7 repelling beads joined by 9 springs

Classical beads a to g move in three dimensions. Each of the springs ab, ad, af, bc, cd, ce, cf, cg, de has the energy r²/2, and each of the 21 pairs of beads adds 1/r², r being their distance. Springs can cross. Enclose the lowest energy E₀.

Bounds are rounded outwards (lower ones down, upper ones up), the best c down, and energies in other dimensions up. Gaps come from the printed bounds.

For any w > 0, 1/r² ≥ m(w) − wr²/2 with m = √(2w), and equality at w = 2/r⁴. Giving each pair a weight w leaves Σ m(w) plus a quadratic form in the positions, with the matrix Ω = L − L(w), where L is the springs' graph Laplacian and L(w) that of the weights. So Ω ⪰ 0 proves E₀ ≥ Σ m(w).

Equal weights. The degrees are 3, 2, 5, 3, 2, 2, 1, and det(λ − L) = λ(λ − 2)(λ⁵ − 16λ⁴ + 93λ³ − 242λ² + 277λ − 112). Its lowest nonzero root, 0.9382, must cover the eigenvalue 7w of L(w), so w = 0.134 (rounded down) and E₀ ≥ 10.87.

Paths. There are 9, 11, 1 pairs at graph distances D = 1, 2, 3. Try w = c/D⁴. By Cauchy–Schwarz a pair's r² is at most D times the sum of r² along a shortest path, so it loads each spring there by c/D³, shared equally among such paths. The loads, divided by c, are
cg: 1 + 4/8 + 1/27 = 1.537
bc cf: 1 + (10/3)/8 + (1/3)/27 = 1.429
ce: 1 + 3/8 = 1.375
ad cd: 1 + (7/3)/8 + (1/3)/27 = 1.304
ab af: 1 + (4/3)/8 + (1/3)/27 = 1.179
de: 1 + 1/8 = 1.125
Loads up to 1 keep Ω ⪰ 0, so c ≈ 0.6506. The unrounded c gives m ≈ 1.1407, 0.2852, 0.1267 and E₀ ≥ 13.53. Testing Ω directly allows c = 0.7503, for 14.52.

Free weights. E is convex in the Gram matrix of the beads, so its minimum in 6 dimensions is easy to find, and its unrounded distances give the best w, here rounded down.
pairs | D | r | w | m
ab af | 1 | 1.278 | 0.748 | 1.2231
ad | 1 | 1.316 | 0.667 | 1.1550
bc cf | 1 | 1.391 | 0.534 | 1.0334
cd | 1 | 1.311 | 0.677 | 1.1636
ce | 1 | 1.335 | 0.629 | 1.1216
cg | 1 | 1.379 | 0.552 | 1.0507
de | 1 | 1.205 | 0.948 | 1.3770
ac | 2 | 1.651 | 0.268 | 0.7321
ae | 2 | 2.383 | 0.062 | 0.3521
bd df | 2 | 1.810 | 0.186 | 0.6099
be ef | 2 | 2.406 | 0.0596 | 0.3453
bf | 2 | 1.777 | 0.2 | 0.6325
bg fg | 2 | 2.313 | 0.0699 | 0.3739
dg | 2 | 2.636 | 0.0413 | 0.2874
eg | 2 | 2.122 | 0.0985 | 0.4438
ag | 3 | 2.940 | 0.0267 | 0.2311
Ω has the diagonal 0.48, 0.203, 1.806, 0.295, 0.143, 0.203, 0.142, and exact elimination finds only the positive pivots 0.480, 0.07, 0.150, 0.01, 0.001, 0.001. So E₀ ≥ 15.7181. Weights of 14 digits (<0.01 s) give 15.726324, and with the best of 150 descents in 3D,
15.726324 ≤ E₀ ≤ 15.726325.

Relative to the upper bound, the gap is 31% with equal weights, 14% with paths, 7.7% with the best c and under 0.0001% with free weights. The relaxed optimum spans 3 dimensions (numerically), with Σx² = 5.62, 3.69, 1.58 along its principal axes. The best energies found in 1D (23.4995) and in 2D (16.7297) obey the same bound.